From density inequalities to an energy bound: Rn³⁺

The radon ion Rn³⁺ has 83 electrons and a fixed nucleus, with H = Σᵢ(−½∇ᵢ² − 86/rᵢ) + W (continuum, nonrelativistic, atomic units), where W sums 1/rᵢⱼ over 3403 pairs. A state with density ρ has kinetic energy T ≥ K∫ρ^(5/3) with K = 2.235 (Lieb–Thirring, with Frank, Hundertmark, Jex and Nam's constant), and ⟨W⟩ ≥ D(ρ) − C∫ρ^(4/3) with C = 1.68 (Lieb–Oxford), where D is the Hartree energy. Use them to bound Rn³⁺'s lowest energy E.

Bounds are rounded outwards (lower ones down, upper ones up). Gaps and percentages come from the printed numbers.

The Hartree–Fock determinant [Xe] 4f¹⁴ 5d¹⁰ 6s² 6p³ ⁴S° gives E ≤ −21864. It has T = 21865 against K∫ρ^(5/3) = 16256, and a repulsion 387 below its Hartree energy against the allowance C∫ρ^(4/3) = 846 (ρ spherically averaged). So Lieb–Thirring gives away 5609, or 26% of T, and Lieb–Oxford 459.

Without W, Lieb–Thirring gives E ≥ −1.471 × 86² × 83^(1/3) ≥ −47458, where the exact shells give −86²(2/2 + 8/8 + 18/18 + 32/32 + 23/50) ≥ −32987. To keep W, use D(ρ) ≥ ∫Vρ − D(σ), which drops D(ρ − σ) ≥ 0. Here σ is a sum of Gaussians of charges q and radii a, with the potential V = Σq erf(r/a)/r. Then E ≥ 83μ − D(σ) + ∫min[Kρ^(5/3) − Cρ^(4/3) − (86/r − V + μ)ρ], minimized over ρ at each point. With (q, a) = (2.3, 0.011), (11.9, 0.053), (31.7, 0.17), (35.9, 0.55) and μ = −2.7, E ≥ −33355. That is still 368 below the bare shells.

Instead, apply Lieb–Thirring only to a share ε of T, just to tame the concave term, and keep the rest exact. As f(ρ) = εKρ^(5/3) − Cρ^(4/3) ≥ −C²ρ/(4εK), that costs about εT + 83C²/(4εK) = 21865ε + 26.2/ε, which suggests ε ≈ 0.035. The full bound is best at ε = 0.034, which leaves 83 electrons in h = −0.483∇² − 86/r + V − C²/(0.136K), a shift of about 9.29. Then (q, a) = (1.2, 0.0099), (5.3, 0.039), (15.6, 0.11), (35.3, 0.31), (24.5, 0.95) gives D(σ) ≤ 8587.99 (the unrounded sum of self-energies near 58.0, 287, 883, 1604, 252 and cross terms near 178, 191, 154, 34.9, 799, 676, 154, 1889, 451, 977) and, per electron, the lower bounds 1s² −3300.62, 2s² −567.46, 2p⁶ −546.88, 3s² −144.73, 3p⁶ −135.04, 3d¹⁰ −117.12, 4s² −40.98, 4p⁶ −36.71, 4d¹⁰ −28.87, 4f¹⁴ −18.16, 5s² −15.80, 5p⁶ −14.29, 5d¹⁰ −11.78, 6s² −10.77, 6p³ −10.47, so E ≥ −14421.59 − 8587.99 ≥ −23010.

A better line under f is a tangent to its convex envelope g, taken at the local value of σ: f(ρ) ≥ g(σ) + g′(σ)(ρ − σ). For ε = 0.05, g = f above ρ = (C/(2εK))³ = 425, where the determinant has about 22 electrons. Now h = −0.475∇² − 86/r + V + g′(σ), with (q, a) = (0.17, 0.0052), (1.2, 0.012), (5.4, 0.042), (15.4, 0.11), (35.7, 0.31), (23.9, 0.94). The tables give its terms at a few radii (adding V's parts as rounded), and then its filled levels beside the unscreened ones.

r | σ | V | g′(σ)
0.01 | 82300 | 17 + 91 + 142 + 158 + 130 + 29 = 567 | 255
0.03 | 10200 | 6 + 40 + 124 + 154 + 130 + 29 = 483 | 39.0
0.1 | 1150 | 2 + 12 + 54 + 123 + 126 + 29 = 346 | −3.02
0.3 | 90.2 | 0.6 + 4.0 + 18.0 + 51.3 + 98.6 + 27.7 = 200.2 | −6.31
1 | 1.67 | 0.2 + 1.2 + 5.4 + 15.4 + 35.7 + 20.7 = 78.6 | −6.31
3 | under 0.001 | 0.06 + 0.40 + 1.80 + 5.13 + 11.90 + 7.97 = 27.26 | −6.31

subshell | electrons | −86²/(1.9n²) | determinant's orbital energy | level ≥
1s | 2 | −3893 | −3231 | −3165.84
2s | 2 | −973 | −558 | −549.34
2p | 6 | −973 | −538 | −531.68
3s | 2 | −433 | −140 | −139.75
3p | 6 | −433 | −130 | −131.10
3d | 10 | −433 | −112 | −114.63
4s | 2 | −243 | −35.0 | −37.50
4p | 6 | −243 | −30.6 | −33.52
4d | 10 | −243 | −22.5 | −26.00
4f | 14 | −243 | −11.2 | −15.60
5s | 2 | −156 | −8.02 | −12.77
5p | 6 | −156 | −6.34 | −11.33
5d | 10 | −156 | −3.43 | −8.89
6s | 2 | −108 | −1.82 | −7.86
6p | 3 | −108 | −1.46 | −7.56

With D(σ) ≤ 8656.26 (the unrounded sum of self-energies near 2.22, 47.9, 277, 860, 1640, 242 and cross terms near 17.6, 24.5, 26.8, 22.1, 4.88, 167, 188, 156, 34.4, 797, 695, 155, 1886, 439, 973) and ∫[σg′(σ) − g(σ)] ≤ 316.88, E ≥ −13808.18 − 8656.26 − 316.88 ≥ −22782. Other shares, with σ refitted, give:

ε | constant shift: E ≥ | tangent: E ≥ | gain
0.01 | −24320 | −24317 | 3
0.03 | −23021 | −22895 | 126
0.1 | −24132 | −22965 | 1167
0.2 | −26985 | −23568 | 3417

Evaluating each step in the determinant splits the gap (uncertified):

step | constant, ε = 0.034 | tangent, ε = 0.05
Lieb–Oxford | 459 | 459
Lieb–Thirring on εT | 191 | 280
replacing f by a line | 477 | 164
D(ρ − σ) | 2 | 2
the rest (orbital relaxation, mesh and rounding) | 17 | 13

The pointwise, constant and tangent bounds miss the determinant by 53%, 5.2% and 4.2% of its energy. In the last, Lieb–Oxford causes 50% of the gap. The bound −22782 closes 92% of the bare shells' gap. Onsager's smearing, which needs no share of T, gives the best bound, E ≥ −22239. The pointwise, constant and tangent bounds took 0.4, 0.8 and 5 seconds, but the constant one started from the σ of Onsager's bound, which took 5.